A particle in a dodecomino with two partitions

· A B ·
C D E ·
F G H I
J K L ·

A to L are unit squares. Walls of zero thickness stand between A and B and between E and H. Bound the lowest eigenvalue λ of the continuum −∇² in the lettered region, with ψ = 0 on its walls. Which shared edges matter most to the lower bound?

Bounds are rounded outwards (lower ones down, upper ones up). Gaps and losses come from the printed bounds.

Enlarging the region lowers λ, so the enclosing 4×4 box gives λ ≥ π²(1/16 + 1/16) ≥ 1.233. Rounding it into a disc of the same area 12 also lowers it (Faber–Krahn), so λ ≥ 2.4048²π/12 ≥ 1.514. Along a wall-to-wall chord of length ℓ, the kinetic energy is at least π²/ℓ² per unit probability. Summed over the axis-parallel chords through a point, 1/ℓ² is 1/16 + 1/16 = 1/8 in G; 1/16 + 1/9 = 25/144 in D, F and K; 1/9 + 1/9 = 2/9 in C and J; 1/16 + 1/4 = 5/16 in H; 1/9 + 1/4 = 13/36 in E and L; 1/16 + 1 = 17/16 in A and I; and no less in B. So λ ≥ π²/8 ≥ 1.233.

The inscribed 2×3 rectangle CDFGJK gives λ ≤ 13π²/36 ≤ 3.565. A better trial state mixes the normalized ground states of four rectangles, each extended by zero: u₁ on CDFGJK (2×3, level 3.565), u₂ on FGHJKL (3×2, level 3.565), u₃ on ADGK (1×4, level 10.49) and u₄ on FGHI (4×1, level 10.49). Where they overlap, (∫uᵢuⱼ, ∫∇uᵢ·∇uⱼ) is (0.656, 1.44) for u₁u₂; (0.534, 1.65) for u₁u₃ and u₂u₄; (0.429, 0.737) for u₁u₄ and u₂u₃; (0.335, 0.415) for u₃u₄. These are rounded to the safe side, and ψ = 10u₁ + 10u₂ + u₃ + u₄ has ∫ψ² ≥ 372.39 and ∫|∇ψ|² ≤ 1118.29, so λ ≤ 3.004.

Hersch's method gives each shared edge its own number p, and adds p∫ψ² over that edge to the energy on one side and −p∫ψ² on the other, which changes nothing in total. Each square then separates into intervals with these Robin coefficients at their ends (∞ at walls), and λ is at least the lowest square's level. The table gives each interval's two coefficients and its ground state, with rounded constants and coordinates measured within the square, and adds up the exact levels, each rounded down.

square | x ends: ground state | y ends: ground state | level ≥
A | (∞, ∞): sin(πx) | (−2.76, ∞): sinh(2.74(1−y)) | 9.869 − 7.491 = 2.378
B | (∞, ∞): sin(πx) | (−2.76, ∞): sinh(2.74(1−y)) | 9.869 − 7.491 = 2.378
C | (∞, −0.68): sin(0.949x) | (−0.45, ∞): sin(1.22(1−y)) | 0.900 + 1.479 = 2.379
D | (0.68, 1.96): cos(1.40x − 0.45) | (−0.55, 2.76): sin(0.628(1−y) + 0.22) | 1.964 + 0.393 = 2.357
E | (−1.96, ∞): sinh(1.87(1−x)) | (∞, 2.76): sin(2.42y) | −3.493 + 5.863 = 2.370
F | (∞, −0.49): sin(1.18x) | (0.62, 0.45): cos(0.988y − 0.56) | 1.382 + 0.975 = 2.357
G | (0.49, 1.21): cos(1.19x − 0.39) | (0.48, 0.55): cos(0.973y − 0.46) | 1.408 + 0.946 = 2.354
H | (−1.21, 2.76): sinh(1.10(1−x) + 0.42) | (0.62, ∞): sin(1.89(1−y)) | −1.210 + 3.564 = 2.354
I | (−2.76, ∞): sinh(2.74(1−x)) | (∞, ∞): sin(πy) | −7.491 + 9.869 = 2.378
J | (∞, −0.52): sin(1.14x) | (∞, −0.62): sin(1.03y) | 1.309 + 1.057 = 2.366
K | (0.52, 0.52): cos(0.978x − 0.49) | (∞, −0.48): sin(1.19y) | 0.955 + 1.407 = 2.362
L | (−0.52, ∞): sin(1.14(1−x)) | (∞, −0.62): sin(1.03y) | 1.309 + 1.057 = 2.366

Hence λ ≥ 2.354, set by G and H. Subdividing tightens this. Each row below uses the optimal p on its grid for the lower bound, and Rayleigh–Ritz with piecewise biquadratic functions for the upper one. Graded parts grow as 1:3:5:… from both ends.

parts per side | numbers p | functions | lower | upper | gap/upper | time
1 | 14 | 29 | 2.359 | 2.634 | 10% | 7 ms
2 equal | 76 | 153 | 2.427 | 2.598 | 6.6% | 20 ms
4 equal | 344 | 689 | 2.486 | 2.579 | 3.6% | 40 ms
8 equal | 1456 | 2913 | 2.522 | 2.570 | 1.9% | 0.1 s
8 graded | 1456 | 2913 | 2.542 | 2.563 | 0.82% | 0.1 s
16 graded | 5984 | 11969 | 2.5544 | 2.5608 | 0.25% | 0.7 s

The certificate's 2.354 closes 80% of the gap between Faber–Krahn's 1.514 and the upper bound 2.5608.

The undivided squares give 2.359 with optimal p. Here one edge at a time is held at p = 0, a plain Neumann cut, and the others are re-optimized.

edge | size of its best p | λ ≥ | loss
G–H | 1.21 | 2.008 | 0.351
D–E | 1.96 | 2.075 | 0.284
A–D | 2.76 | 2.131 | 0.228
D–G | 0.55 | 2.199 | 0.160
F–G | 0.49 | 2.229 | 0.130
G–K | 0.48 | 2.253 | 0.106
C–D | 0.68 | 2.270 | 0.089
B–E | 2.76 | 2.284 | 0.075
H–I | 2.76 | 2.298 | 0.061
H–L | 0.62 | 2.306 | 0.053
F–J | 0.63 | 2.308 | 0.051
K–L | 0.52 | 2.324 | 0.035
J–K | 0.52 | 2.325 | 0.034
C–F | 0.45 | 2.327 | 0.032

The largest p, 2.76 at A–D (tied with two others), isn't the most needed: its two squares hold 11% of the best trial state, and those of G–H hold 42%.